A random-field ferromagnet on the triangular lattice, repeating every 12 sites

The infinite triangular lattice consists of the integer points (x, y), with metric R² = x² + xy + y². Spins σ = ±1 have H = −Σ J σσ′ − Σ η σ, with bonds on the pairs at R² = 1. The couplings have periods (4,0) and (0,3). Counting x from 0 along each row, the rows y = 0 to 2 of a cell are abcd, efgh, ijkl. Two letters name a bond, which may cross into the next cell. Unless listed, J = 1 and η = 0.

Sample 1: η = 2 on h; η = −3 on f, g; η = −5 on i, l; η = 5 on d, e; η = −6 on k; η = 6 on j.
Sample 2: η = 3 on c, l; η = −5 on b, j; η = 5 on k; η = 6 on e.
Sample 3: η = −3 on a, f; η = 3 on d, l; η = −4 on e; η = 5 on h, i, k; η = −6 on b.
Sample 4: η = −3 on c; η = 3 on j; η = −5 on i.

Bound each sample's ground-state energy per cell, E₀, over all configurations of the infinite lattice.

Per cell, E = −S + 2W, where S is the sum of the strengths |J| and |η|, and W is that sum over the broken (positive) terms. A path of bonds between opposite fields, written [a…b], must break a bond or an end's field. If such paths are weighted so that those through each term add to at most its strength, their total weight is at most W. Those tried here repeat no letter and have at most 6 terms.

Sample 1 has S = 76. Its shortest candidates have 3 terms ([dg], [di], [dl], [ef], [ei], [el], [fj], [gh], [gj], [hk], [hl], [ij], [jk]), and the best weights give W ≥ 12. Breaking dg, di, dl, ef, ei, el, fj, gj, ij, jk, h in every cell (a single letter is a field) would pay for these, but gives [dhl] no break. Allowing up to 4, 5 terms (63, 303 candidates) gives 17, 18.
The certificate puts weight 1 on [dl], [di], [dg], [ei], [el], [ef], [fj], [gj], [hl], [hk], [ij], [jk], [dcl], [ehg], [iaj], [jbk], [dabf], [ebck]. So E₀ ≥ −76 + 2·18 = −40.
Setting σ = +1 only on j breaks aj, bj, fj, gj, ij, jk, d, e, h, so W = 18 and E₀ = −40. The shortest paths proved 67% of W. A ground state can break terms with spare strength only at zero density, and here these are ae, ah, cf, cg, dh, fg, fi, gk, il, kl, i, k, l.

Sample 2 has S = 63. Its shortest candidates have 3 terms ([bc], [be], [bk], [jk]), and the best weights give W ≥ 4. Breaking bc, be, bk, jk in every cell would pay for these, but gives [bfc] no break. Allowing up to 4, 5 terms (25, 126 candidates) gives 9, 10.
The certificate puts weight 1 on [bk], [be], [bc], [jk], [bfe], [bae], [cfj], [jgk], [jil], [jadl]. So E₀ ≥ −63 + 2·10 = −43.
Setting σ = +1 on the whole cell breaks b, j, so W = 10 and E₀ = −43. The shortest paths proved 40% of W. Strength is spare on ah, ai, bj, cd, cg, ck, cl, dg, dh, di, eh, ei, el, fg, fi, gh, hk, hl, kl, c, e, k, l.

Sample 3 has S = 73. Its shortest candidates have 3 terms ([ad], [ah], [ai], [bk], [eh], [ei], [el], [fi]), and the best weights give W ≥ 8. Breaking ad, ah, ai, bk, eh, ei, el, fi in every cell would pay for these, but gives [ajk] no break. Allowing up to 4, 5 terms (64, 328 candidates) gives 13, 14.
The certificate puts weight 1 on [ai], [ah], [ad], [bk], [ei], [el], [eh], [bfi], [bjk], [bck], [fcl], [fgk], [eaji], [fjgh]. So E₀ ≥ −73 + 2·14 = −45.
Setting σ = −1 only on a, b, e, f, j breaks ad, ah, ai, bc, bk, cf, eh, ei, el, fg, fi, gj, ij, jk, so W = 14 and E₀ = −45. The shortest paths proved 57% of W. Strength is spare on ab, be, cd, cg, dg, dh, di, dl, ef, hk, hl, il, kl, b, d, h, i, k, l.

Sample 4 has S = 47. Its shortest candidate has 3 terms ([ij]), and the best weights give W ≥ 1. Breaking ij in every cell would pay for it, but gives [cgj] no break. Allowing up to 4 terms (7 candidates) gives 3.
The certificate puts weight 1 on [ij], [iaj], [ifj]. So E₀ ≥ −47 + 2·3 = −41.
Setting σ = −1 on the whole cell breaks j, so W = 3 and E₀ = −41. The shortest paths proved 33% of W.

All this took 0.3 s, with the cell's paths already listed.